Bose–Hubbard model on the sawtooth chain at filling 2

Each site of the infinite sawtooth chain (a base chain of A sites, with a tip B joined to both ends of each base bond) holds any number of bosons, n = b†b. An A site (1/2 of all) has 2 tip bonds and 2 base bonds, and a B site has 2 tip bonds.
H = −Σ_tip K_ij − 2 Σ_base K_ij + Σ u_i, with K_ij = b_i†b_j + h.c. and u = 3n(n − 1).
Bound e, the lowest energy per site at mean density ⟨n⟩ = 2.

Bounds and percentage ranges are rounded outwards (lower ends down, upper ends up). Gaps and other percentages come from the printed numbers.

Anderson's bound writes H as a sum of overlapping cluster Hamiltonians h, each at least its lowest level. A chemical potential handles the density: replacing u by v = u − 5.3n shifts e by −10.6. Each h conserves N = Σ n, so small N can be diagonalized (levels at or near the minimum are rounded down, to certified floors). For the tail of large N, h is bounded by a sum of one-site floors, since ±K_ij ≤ n_i + n_j.
A tip bond, from A to B, has h = −K₁₂ + (1/6)v₁ + ½v₂. On |0, 4⟩, |1, 3⟩, |2, 2⟩, |3, 1⟩, |4, 0⟩ it is [7.4, −2, 0, 0, 0; −2, 1/6, −√6, 0, 0; 0, −√6, −46/15, −√6, 0; 0, 0, −√6, −2.3, −2; 0, 0, 0, −2, 37/15]. For N = 0…5 the lowest levels are 0, −3.101, −4.82, −5.77, −5.9711, −5.417. For whole n the floor is 0.5n² − (143/60)n ≥ 2n − 143/15 on A and 1.5n² − 5.15n ≥ 2n − 8.3 on B, so h ≥ 2N − 107/6, which is at least −5.8334 from N = 6 on.
A base bond has h = −2K₁₂ + (1/3)(v₁ + v₂). On |2, 2⟩, |3, 1⟩, |4, 0⟩ (symmetrized) it is [−46/15, −4√3, 0; −4√3, −16/15, −4; 0, −4, 74/15]. For N = 0…6 the lowest levels are 0, −3.767, −6.656, −8.592, −9.5613, −9.555, −8.568. For whole n the floor is n² − (143/30)n ≥ 2n − 11.3 on each end, so h ≥ 2N − 22.6, which is at least −8.6 from N = 7 on.
So e ≥ 10.6 − 5.9711 + 1/2 × (−9.5613) ≥ −0.152.

For the star of bonds around an A site, let h be 0.75u − 4.97n at the centre, plus the mean of u − 6.08n − 2K over its 2 tip neighbours, plus the mean of 0.25u − 1.11n − 2K over its 2 base neighbours. For N = 0…13 the lowest levels are 0, −6.01, −10.283, −13.818, −16.567, −18.645, −20.264, −21.513, −22.43, −23.031, −23.3254, −23.319, −23.015, −22.416, and none is below −21.525 from there to N = 17. For whole n the floor is 2.25n² − 11.22n ≥ 2n − 19.41 on the centre, 1.5n² − 5.54n ≥ 2n − 9.12 on each of 2 tips and 0.375n² − 1.93n ≥ 2n − 10.275 on each of 2 tips, so h ≥ 2N − 58.2, which is at least −22.2 from N = 18 on. The stars add up to H with u replaced by u − 6.08n, so e ≥ 12.16 + 1/2 × (−23.3254) ≥ 0.497.

Trial states bound e from above. The best Gutzwiller product of one-site states that was found has probabilities P(0), P(1), … ≈ 0.019, 0.192, 0.416, 0.284, 0.078, 0.010, 0.001, <0.001, … with |⟨b⟩| = 1.42 on A, and 0.020, 0.337, 0.515, 0.120, 0.008, <0.001, … with |⟨b⟩| = 1.17 on B. From its unrounded amplitudes, on-site energy 8.3031 and hopping −7.3617 give e ≤ 0.942. Products of clusters of 2 and 1 sites, holding 1/2 of the base bonds, give 0.904. Matrix-product states of bond dimension 2, 4, 8 and 12 give 0.735, 0.698, 0.694 and 0.694.

In the table, a cluster's bonds first have equal weights within a class, each with its share of its ends. Then each u, n and bond gets its own weight. The chemical potential is optimized for every entry. Sectors up to the listed N (lower for a row's smaller clusters) are certified one by one, on symmetric states, which hold the lowest level by Perron–Frobenius. A star's rim is the bonds among its tips. An asterisk means that the tail's floor is reached, so a higher N could do better. Gaps from the reweighted bounds to 0.694 are relative to T = 7.47, the size of the hopping energy in the matrix-product state.
clusters | sites | N ≤ | states in the largest sector | e ≥ (equal) | e ≥ (reweighted) | gap | seconds
bonds | 2, 2 | 24 | 25 | −0.151 | −0.064* | 10% | 0.2
triangles | 3 | 11 | 42 | 0.242 | 0.242 | 6.1% | 0.08
stars | 5, 3 | 18 | 2200 | 0.415 | 0.497 | 2.6% | 1
stars with their rims | 5, 3 | 18 | 3685 | 0.395 | 0.501 | 2.6% | 1

Once averaged over the lattice's symmetries, a state has the same ⟨n⟩, ⟨u⟩ and ⟨K⟩ throughout each class, and reweighting exploits that. The optimum of the equally weighted stars with their rims has these uncertified averages (leaving out a cluster whose bonds' best weights are nearly 0, where any missing share lies):
part | averages | its best share of the class's u or K
α: 1 A site of degree 4 | ⟨n⟩ = 2.29, ⟨u⟩ = 11.33 | 0.70
β: 2 B sites of degree 2 | ⟨n⟩ = 1.79, ⟨u⟩ = 5.66 | 1.00
γ: 2 A sites of degree 2 | ⟨n⟩ = 2.28, ⟨u⟩ = 11.02 | 0.30
2 tip bonds α–β | ⟨K⟩ = 3.46 | 0.85
2 base bonds α–γ | ⟨K⟩ = 4.23 | 1.00
2 tip bonds β–γ | ⟨K⟩ = 3.53 | 0.15
After reweighting, ⟨u⟩ = 10.75 on A sites, ⟨u⟩ = 5.41 on B sites, ⟨K⟩ = 3.42 on tip bonds and ⟨K⟩ = 4.16 on base bonds. Leaving the weights of n, of u or of the bonds unoptimized gives 0.421, 0.404 or 0.404. With all weights free, also making equivalent sites agree on every P(n) up to n = 5 gives 0.502. Thus 0.502 ≤ e ≤ 0.694, and the Gutzwiller bound is too high by 3.3% to 5.9% of T.

With the hopping scaled by s, using reweighted stars with their rims:
s | e ≥ | Gutzwiller e ≤ | its largest |⟨b⟩|
1/4 | 5.457 | 5.685 | 1.10
1/2 | 4.051 | 4.365 | 1.30
3/4 | 2.346 | 2.728 | 1.37
5/4 | −1.432 | −0.941 | 1.46
3/2 | −3.430 | −2.895 | 1.49
2 | −7.571 | −6.962 | 1.54
As e is concave in s, the true hopping energy at s = 1 is at least (−3.43 − 0.694)/0.5 = −8.248 and at most (0.694 − 4.051)/0.5 = −6.714.